Weighted cluster bounds for the extended Hubbard model on a chain with hexagons, 7-rings and five sites per cell at n = 8/5

Spin-½ electrons move on an infinite one-dimensional lattice with sites A, B, C, D and E in each cell. Each cell's bonds, with the far end's cell offset in brackets, are of four types:
  α: A–B, A–B(1)
  β: A–D, E–A(1)
  γ: C–D, C–E
  δ: D–E(1)
Coordination numbers are 4 for A, 2 for B and C, and 3 for D and E.

  H = Σ_bonds [−t T_ij + V n_i n_j] + Σ_sites U d_i,

with T_ij = Σ_σ (c†_iσ c_jσ + h.c.), n_i = n_i↑ + n_i↓ and d_i = n_i↑ n_i↓. Here t = 1, V = 0.5 and U = 2. There are n = 8/5 electrons per site, or 8 per cell, and e is the ground-state energy per site. How well do clusters of 2 to 8 sites bound e from below?

Bounds are rounded outwards (lower ones down, upper ones up), and levels are rounded down unless marked “about”. Unless stated otherwise, gaps and percentages come from the printed numbers.

Single bonds. Sharing each site's terms equally among its bonds writes H − μ Σ n_i, with μ = 7, as a sum of two-site operators h.
  α, 2 per cell (1 = A, 2 = B): h = −T_12 + 0.5 n_1 n_2 + 0.5 d_1 + d_2 − 1.75 n_1 − 3.5 n_2. With N = 0 to 4 electrons the lowest levels are 0, −2.625 − 0.125√113 ≥ −3.9538, −7.0843, −6.125 − 0.125√89 ≥ −7.3043 and −7.
  β, 2 per cell (1 = A, 2 = D): h = −T_12 + 0.5 n_1 n_2 + 0.5 d_1 + (2/3) d_2 − 1.75 n_1 − (7/3) n_2. The levels are 0, −37/12, −5.6013, −109/24 − (1/24)√601 ≥ −5.5632 and −5.
  γ, 2 per cell (1 = C, 2 = D): h = −T_12 + 0.5 n_1 n_2 + d_1 + (2/3) d_2 − 3.5 n_1 − (7/3) n_2. The levels are 0, −35/12 − (1/12)√193 ≥ −4.0744, −7.3775, −8 and −8.
  δ, 1 per cell (1 = D, 2 = E): h = −T_12 + 0.5 n_1 n_2 + (2/3)(d_1 + d_2) − (7/3)(n_1 + n_2). The levels are 0, −10/3, −49/12 − (1/12)√577 ≥ −6.0851, −19/3 and −6.
A cell has ⟨Σ n_i⟩ = 8, so e ≥ [2 × (−7.3043) + 2 × (−5.6013) + 2 × (−8) − 6.3334 + 7 × 8]/5 ≥ 1.5710.

Upper bounds come from trial states. Uncorrelated sites, filled at random so as to minimize just the on-site terms, have energy 2.992. A Hartree–Fock state with no appreciable local spins and about equal densities on equivalent sites gives e ≤ 1.9692. Matrix-product states of bond dimension 16, 40 and 100 give e ≤ 1.9850, 1.9580 and 1.9527. A gap is the distance from a lower bound to 1.9527, relative to the energy 2.992 − 1.9527 = 1.0393 gained over the uncorrelated sites.

Anderson's clusters. Averaging a ground state over the lattice's symmetries keeps its energy and gives equivalent terms equal means. The equivalent sites are D ~ E. So if a cluster operator h has the same total coefficient, for each type of term, as one cell of H − μ Σ n_i, then 5e − 8μ = ⟨h⟩, which is at least the lowest level λ of h over all sectors of particle number and Sᶻ. Each bound has its own best μ, and a cluster's means refer to a mixture of the lowest states of h with the right density. Several clusters (I, II, …) may share h, and then their λ add. In equal sharing, each of them counts once for every symmetric copy that it has per cell. The table gives the lower bound on e when each total is shared equally, and when the shares are optimized. Sites are named by position, so B1 is site B of cell 1.
row | sites | shape | bonds | largest sector | equal weights | optimized | gap | seconds
(a) | A0 C0 D0; A0 D0 B1; C0 D0 E1 | path; path; path | 1β 1γ; 1α 1β; 1γ 1δ | 9 | 1.3405 | 1.6775 | 26% | 0.1
(b) | C0 D0 E1; A0 D0 B1 | path; path | 1γ 1δ; 1α 1β | 9 | 1.5160 | 1.6733 | 27% | <0.1
(c) | A0 C0 D0 B1; C0 D0 E0 E1 | path; path | 1α 1β 1γ; 2γ 1δ | 36 | 1.3596 | 1.6935 | 25% | 0.2
(d) | A0 C0 D0 E1; A0 B0 A1 B1 | star; path | 1β 1γ 1δ; 3α | 36 | 1.1329 | 1.7069 | 24% | 0.1
(e) | A0 C0 D0 B1 E1 | tree | 1α 1β 1γ 1δ | 100 | 1.2833 | 1.7069 | 24% | 0.1
(f) | C0 D0 E0 A1 B1 E1 | path | 1α 1β 2γ 1δ | 400 | 1.5233 | 1.7129 | 23% | 0.3
(g) | A0 C0 D0 E0 B1 E1 | tree | 1α 1β 2γ 1δ | 400 | 1.3689 | 1.7413 | 20% | 0.3
(h) | A0 C0 D0 E0 A1 B1 E1 | 6-ring, one dangling site | 2α 2β 2γ 1δ | 1225 | 1.6719 | 1.8316 | 12% | 1
(i) | C0 D0 E0 A1 B1 C1 D1 E1 | 7-ring, one dangling site | 1α 2β 4γ 1δ | 4900 | 1.7308 | 1.7435 | 20% | 7
(j) | D0 A1 C1 D1 E1 A2 B2 E2 | 6-ring, two dangling sites | 2α 2β 2γ 2δ | 4900 | 1.4437 | 1.8388 | 11% | 7
With equal weights (c), (d), (e), (g) and (j) each lose to some smaller cluster. Optimized, (g) with 6 sites beats every equal-weight row.

Number the sites as listed, from 1. Row (b) has bonds γ 12, δ 23 in I and α 13, β 12 in II. Its optimized weights, at μ = 7.01, round to
  h on I = −2 T_12 − T_23 + 2 d_1 − 0.82 d_2 − 0.2 d_3 + n_1 n_2 + 0.5 n_2 n_3 − 7.01 n_1 − 4.33 n_2 − 1.68 n_3.
  h on II = −2 T_13 − 2 T_12 + 2 d_1 + 2 d_3 + 5.02 d_2 + n_1 n_3 + n_1 n_2 − 7.01 n_1 − 7.01 n_3 − 8.01 n_2.
With 0, 1, 2, … electrons the lowest levels are about 0.00, −8.11, −14.90, −17.24, −19.183, −19.183, −19.06 on I; 0.00, −10.15, −18.97, −24.69, −28.528, −28.531, −27.04 on II. The proved minima give e ≥ [−19.1834 − 28.5310 + 7.01 × 8]/5 ≥ 1.6731. A separate certificate, not shown, has less rounded coefficients, and its own minima over all particle numbers give 1.6733.

Row (e) has bonds α 14, β 13, γ 23, δ 35. Its optimized weights, at μ = 6.4, round to
  h = −2 T_14 − 2 T_13 − 2 T_23 − T_35 + 2 d_1 + 2 d_4 + 2 d_2 + 4.46 d_3 − 0.46 d_5 + n_1 n_4 + n_1 n_3 + n_2 n_3 + 0.5 n_3 n_5 − 6.4 n_1 − 6.4 n_4 − 6.4 n_2 − 12.17 n_3 − 0.63 n_5.
The levels are about 0.00, −13.44, −23.87, −31.02, −36.95, −40.30, −42.38, −42.56, −42.665, −41.84, −40.00. The proved minimum gives e ≥ [−42.6654 + 6.4 × 8]/5 ≥ 1.7069.

Row (f) has bonds α 45, β 34, γ 12 13, δ 26. Its optimized weights, at μ = 6.86, round to
  h = −2 T_45 − 2 T_34 − 0.95 T_12 − 1.05 T_13 − T_26 + 2 d_4 + 2 d_5 + 2 d_1 + 0.14 d_2 + 3.94 d_3 − 0.08 d_6 + n_4 n_5 + n_3 n_4 − 0.02 n_1 n_2 + 1.02 n_1 n_3 + 0.5 n_2 n_6 − 6.86 n_4 − 6.86 n_5 − 6.86 n_1 − 2.3 n_2 − 9.7 n_3 − 1.72 n_6.
The levels are about 0.00, −11.15, −20.55, −27.41, −33.53, −37.77, −41.46, −43.93, −46.17, −46.315, −46.316, −46.05, −44.60. The proved minimum gives e ≥ [−46.3156 + 6.86 × 8]/5 ≥ 1.7128. A separate certificate with less rounded coefficients gives 1.7129.

Row (g) has bonds α 15, β 13, γ 23 24, δ 36. In its certificate, at μ = 6.34, h is the sum over rows of the coefficient times the average of the operators.
operators | equal share | mean at equal shares (uncertified) | optimized coefficient, rounded
T_ij on γ bonds, total −2:
  T_23 | 1/2 | 0.64 | −1.14
  T_24 | 1/2 | 0.26 | −0.86
d_i on D and E, total 4:
  d_3 | 1/3 | 0.20 | 4.52
  d_4 | 1/3 | 0.89 | −0.03
  d_6 | 1/3 | 0.93 | −0.49
n_i n_j on γ bonds, total 1:
  n_2 n_3 | 1/2 | 1.64 | 0.88
  n_2 n_4 | 1/2 | 3.42 | 0.12
n_i on D and E, total −12.68:
  n_3 | 1/3 | 0.93 | −11.54
  n_4 | 1/3 | 1.89 | −0.46
  n_6 | 1/3 | 1.92 | −0.68
The terms that leave no choice add −2 T_15 − 2 T_13 − T_36 + 2 d_1 + 2 d_5 + 2 d_2 + n_1 n_5 + n_1 n_3 + 0.5 n_3 n_6 − 6.34 n_1 − 6.34 n_5 − 6.34 n_2.
The levels are about 0.00, −12.55, −22.21, −28.96, −34.69, −38.78, −41.65, −41.91, −42.016, −42.015, −42.012, −41.24, −39.40. The proved minimum gives e ≥ [−42.0165 + 6.34 × 8]/5 = 1.7407. A separate certificate with less rounded coefficients gives 1.7413. Equal weights let ⟨n_2 n_4⟩ exceed ⟨n_2 n_3⟩ by 1.78, and the optimum brings both to about 3.04.

Reweighting (g) gains 0.3724, or 64% of its gap at equal weights. By the unrounded bounds of separate runs, reweighting only n_i gives 96% of that gain, only d_i gives 85%, only n_i n_j gives 61% and only T_ij gives 4%. Reweighting all but n_i gives 94%, all but d_i gives 97%, all but n_i n_j gives over 99% and all but T_ij gives over 99%.

The gap 0.2114 of (g) splits among the terms of H by the difference of their uncertified means:
term | coefficient per site | mean in the bound | in the best trial state | part of the gap
T_ij on α bonds | −0.4 | 0.9181 | 0.5654 | 0.141
T_ij on β bonds | −0.4 | 1.1416 | 0.9331 | 0.083
T_ij on γ bonds | −0.4 | 0.3221 | 0.4426 | −0.048
T_ij on δ bonds | −0.2 | 0.7714 | 0.6925 | 0.016
d_i on A | 0.4 | 0.2836 | 0.3238 | 0.016
d_i on B | 0.4 | 0.7664 | 0.8406 | 0.030
d_i on C | 0.4 | 0.9000 | 0.8430 | −0.023
d_i on D and E | 0.8 | 0.6327 | 0.5927 | −0.032
n_i n_j on α bonds | 0.2 | 1.8560 | 2.1583 | 0.060
n_i n_j on β bonds | 0.2 | 1.6626 | 1.7676 | 0.021
n_i n_j on γ bonds | 0.2 | 3.0386 | 2.8422 | −0.039
n_i n_j on δ bonds | 0.1 | 2.5071 | 2.3692 | −0.014

Result: 1.8388 ≤ e ≤ 1.9527, a gap of 11%. The lower bound comes from row (j), by a separate certificate that is not shown. The best mean-field energy found, 1.9692, is too high by 0.0165 to 0.1304.